Rydberg blockade on a 15-site fragment of the simple cubic lattice, at detuning Δ = 1.5

Among 15 atoms, the blockaded pairs are 1–2, 1–5, 2–7, 3–4, 3–9, 4–11, 5–6, 5–7, 5–12, 6–8, 7–8, 7–13, 8–9, 8–10, 9–11, 9–14, 10–11, 11–15, 12–13, 14–15. No such pair may be doubly excited. In units of half the Rabi frequency, H = −Σ σˣᵢ − Δk on the allowed configurations, where k counts excited atoms and Δ = 1.5. Bound the lowest energy E₀.

Bounds, including those on Hψ/ψ, ⟨k⟩ and the cliques' levels, are rounded outwards (lower ones down, upper ones up). Widths come from the printed bounds.

Keeping the blockade only inside the cliques {1,5}, {2,7}, {3,4}, {6,8}, {9,14}, {10}, {11,15}, {12,13} enlarges the space, which can only lower the energy. Each clique is then a superatom whose drive grows as √size, with lowest level −(1.5 + √(2.25 + 4×2))/2 > −2.351 and −(1.5 + √(2.25 + 4×1))/2 = −2, so E₀ ≥ −7×2.351 − 2 = −18.457.

Off-diagonal elements are ≤ 0, so E₀ ≥ min Hψ/ψ for any ψ > 0 (Barta). The N(k) configurations with k excitations leave at most F(k) atoms free to be excited. Take ψ = 1.23ᵏ. Then Hψ/ψ (last column) is lowest for an excited set that leaves the most free:
k | N | such a set | its free atoms | F | −k/1.23 − 1.5k − 1.23F ≥
0 | 1 | {} | {1…15} | 15 | −18.45
1 | 15 | {1} | {3,4,6…15} | 12 | −17.08
2 | 85 | {1,6} | {3,4,7,9…15} | 10 | −16.93
3 | 235 | {1,6,7} | {3,4,9,10,11,12,14,15} | 8 | −16.78
4 | 345 | {1,6,7,12} | {3,4,9,10,11,14,15} | 7 | −17.87
5 | 268 | {1,6,7,10,12} | {3,4,9,14,15} | 5 | −17.72
6 | 102 | {1,4,6,7,10,12} | {9,14,15} | 3 | −17.57
7 | 17 | {1,4,6,7,9,10,12} | {15} | 1 | −17.43
8 | 1 | {1,4,6,7,9,10,12,15} | {} | 0 | −18.51
So this ψ gives E₀ ≥ −18.51. From above, ψ = 1.9ᵏ weights the rows by N×3.61ᵏ ≈ 1, 54.2, 1108, 11,056, 58,593, 164,313, 225,758, 135,831, 28,844. The unrounded weights give ⟨k⟩ ≥ 5.798, so E₀ ≤ −(1.5 + 2/1.9)⟨k⟩ ≤ −14.80.

Now let ψ be any function of k. Barta gives E₀ ≥ −17.63 if every ratio r(k) = ψ(k+1)/ψ(k) has F(k)r(k) ≤ 17.63 − 1.5k − k/r(k−1). Rounding each down:
  r(0) = 17.63/15 → 1.175
  r(1) = (17.63 − 1.5 − 1/1.175)/12 → 1.273
  r(2) = (17.63 − 3 − 2/1.273)/10 → 1.305
  r(3) = (17.63 − 4.5 − 3/1.305)/8 → 1.353
  r(4) = (17.63 − 6 − 4/1.353)/7 → 1.239
  r(5) = (17.63 − 7.5 − 5/1.239)/5 → 1.218
  r(6) = (17.63 − 9 − 6/1.218)/3 → 1.234
  r(7) = (17.63 − 10.5 − 7/1.234)/1 → 1.457
and finally 17.63 − 12 − 8/1.457 ≈ 0.14 ≥ 0. This is a tridiagonal eigenproblem with squared off-diagonals (k+1)F(k) = 15, 24, 30, 32, 35, 30, 21, 8. Rayleigh's upper bound replaces F(k) by its mean (k+1)N(k+1)/N(k), giving 15, 2²×85/15 ≈ 22.7, 3²×235/85 ≈ 24.9, 4²×345/235 ≈ 23.5, 5²×268/345 ≈ 19.4, 6²×102/268 ≈ 13.7, 7²×17/102 ≈ 8.17, 8²×1/17 ≈ 3.76.

Or each excited atom brings its own factor:
atoms | neighbours | factor | true occupation ≈
1, 4, 12, 15 | 1: {2,5} | 1.38 | 0.78
2, 3, 13, 14 | 2: {1,7} | 0.96 | 0.01
6, 10 | 6: {5,8} | 1.38 | 0.80
5, 11 | 5: {1,6,7,12} | 0.96 | 0.0004
7, 9 | 7: {2,5,8,13} | 1.38 | 0.76
8 | 8: {6,7,9,10} | 0.96 | 0.0001
Of the 1069 configurations, none is worse than the first of these three:
  {1,4,6,7,9,10,12,15} excited, none free: −12 − 8/1.38 ≥ −17.798
  {2,3,5,8,11,13,14} excited, none free: −10.5 − 7/0.96 ≥ −17.792
  none excited, all free: −8×1.38 − 7×0.96 ≥ −17.760
So E₀ ≥ −17.798, against −18.51 with one factor.

Barta's and Rayleigh's bounds, each optimized separately, with parameters counted after symmetry and widths relative to the 4.0803 that driving provably gains below −12:
  ψ(k), from the two tridiagonal eigenvalues (8 parameters): [−17.6203, −14.9139], 66%
  a factor per excited atom (6 parameters): [−17.7862, −16.0737], 42%
  × a function of k (13 parameters): [−17.0350, −16.0745], 24%
  × a factor per free atom (19 parameters, 0.1 s): [−16.1371, −16.0798], 1.4%
  × second-neighbour pair factors (27 parameters, 0.1 s): [−16.1135, −16.0799], 0.82%
  eigenvector (all 1069 configurations): [−16.0804, −16.0803]

Elsewhere ψ(k) gives [−3.26, −3.16] at Δ = −4, [−10.32, −8.65] at Δ = 0, [−20.58, −18.07] at Δ = 2 and [−160.41, −160.18] at Δ = 20. For large Δ the ends approach −8Δ − 8/Δ and −8Δ − 3.76/Δ.